Bazley's bounds for two electrons on a sphere, with screened Coulomb repulsion

Two electrons on the surface of a sphere in ℝ³ have H = −½(∇₁² + ∇₂²) + V, with V = 2/(0.25r + r³) along the chord r, for unit radius. E is the lowest level of symmetry ¹S, whose states are functions of r alone.

Bounds are rounded outwards (lower ones down, upper ones up). Gaps and other percentages come from the printed numbers.

Write the state as f(r) times the free state with orbital momenta 0 and 0. On f, H = K + V, and means ⟨…⟩ have the weight r on [0, 2]. Here Krᵏ = ¼k(k + 2) rᵏ − k² rᵏ⁻², so Kr² = −4 + 2r² and Kr⁴ = −16r² + 6r⁴. ⟨Krᵏ⟩ = 0 and ⟨r⟩ = 4/3 give ⟨r²⟩ = 2, ⟨r³⟩ = 16/5, ⟨r⁴⟩ = 16/3, ⟨r⁵⟩ = 64/7, ⟨r⁶⟩ = 16, ⟨r⁷⟩ = 256/9, ⟨r⁸⟩ = 256/5, ⟨r⁹⟩ = 1024/11 and ⟨r¹¹⟩ = 4096/13.

K has eigenfunctions f₀ = 1, f₁ = 1 − (1/2)r² and f₂ = 1 − (3/2)r² + (3/8)r⁴, at 0, 2 and 6, and ⟨f₁²⟩ = ⟨1 − r² + (1/4)r⁴⟩ = 1 − 2 + 4/3 = 1/3 and ⟨f₂²⟩ = ⟨1 − 3r² + 3r⁴ − (9/8)r⁶ + (9/64)r⁸⟩ = 1 − 6 + 16 − 18 + 36/5 = 1/5. If P projects on the first n, Schwarz's inequality gives Bazley's V ≥ P(PV⁻¹P)⁻¹P. K plus this smaller operator is an n × n matrix with all other levels untouched, so its levels are lower bounds. V⁻¹ = (0.25r + r³)/2 needs
⟨f₀|0.25r + r³|f₀⟩ = ⟨(1/4)r + r³⟩ = 1/3 + 16/5 = 53/15
⟨f₀|0.25r + r³|f₁⟩ = ⟨(1/4)r + (7/8)r³ − (1/2)r⁵⟩ = 1/3 + 14/5 − 32/7 = −151/105
⟨f₁|0.25r + r³|f₁⟩ = ⟨(1/4)r + (3/4)r³ − (15/16)r⁵ + (1/4)r⁷⟩ = 1/3 + 12/5 − 60/7 + 64/9 = 401/315
⟨f₀|0.25r + r³|f₂⟩ = ⟨(1/4)r + (5/8)r³ − (45/32)r⁵ + (3/8)r⁷⟩ = 1/3 + 2 − 90/7 + 32/3 = 1/7
⟨f₁|0.25r + r³|f₂⟩ = ⟨(1/4)r + (1/2)r³ − (55/32)r⁵ + (69/64)r⁷ − (3/16)r⁹⟩ = 1/3 + 8/5 − 110/7 + 92/3 − 192/11 = −219/385
⟨f₂|0.25r + r³|f₂⟩ = ⟨(1/4)r + (1/4)r³ − (9/4)r⁵ + (87/32)r⁷ − (279/256)r⁹ + (9/64)r¹¹⟩ = 11237/15015.
Normalized, V⁻¹ ≈ [[1.767, −1.245, 0.1597], [−1.245, 1.910, −1.102], [0.1597, −1.102, 1.871]], which is inverted before rounding.
n = 1 gives the level 2/(53/15) ≈ 0.566 < 2, so E ≥ 0.566.
For n = 2, inverting and adding K gives [[1.048, 0.683], [0.683, 2.969]], with lowest eigenvalue 2.0085 − √(0.9605² + 0.683²) ≈ 0.830 < 6, so E ≥ 0.829.
For n = 3, inverting and adding K gives [[1.425, 1.301, 0.644], [1.301, 3.981, 1.055], [0.644, 1.055, 7.101]], with lowest eigenvalue 0.873 < 12, so E ≥ 0.873.

Rayleigh–Ritz in the same functions gives upper bounds. Here are the bounds on E, with gaps relative to V's shift of this level, about 0.886.
n | lower | upper | gap
1 | 0.566 | 2.652 | 235%
2 | 0.829 | 0.912 | 9.4%
4 | 0.8818 | 0.8871 | 0.60%
8 | 0.88518 | 0.88581 | 0.071%
16 | 0.88544 | 0.88566 | 0.025%
32 | 0.885539 | 0.885618 | 0.0089%
The last step divides the gap by 0.025/0.0089 ≈ 2.8 ≈ 2^1.5, and 86% of the rest is the lower bound's, measured from the middle of the final enclosure. Even functions miss the cusp f′(0)/f(0) = 8. Inner projections and Rayleigh–Ritz on 12 powers of r, odd ones included (70 ms), give 0.8856069150 ≤ E ≤ 0.8856069197.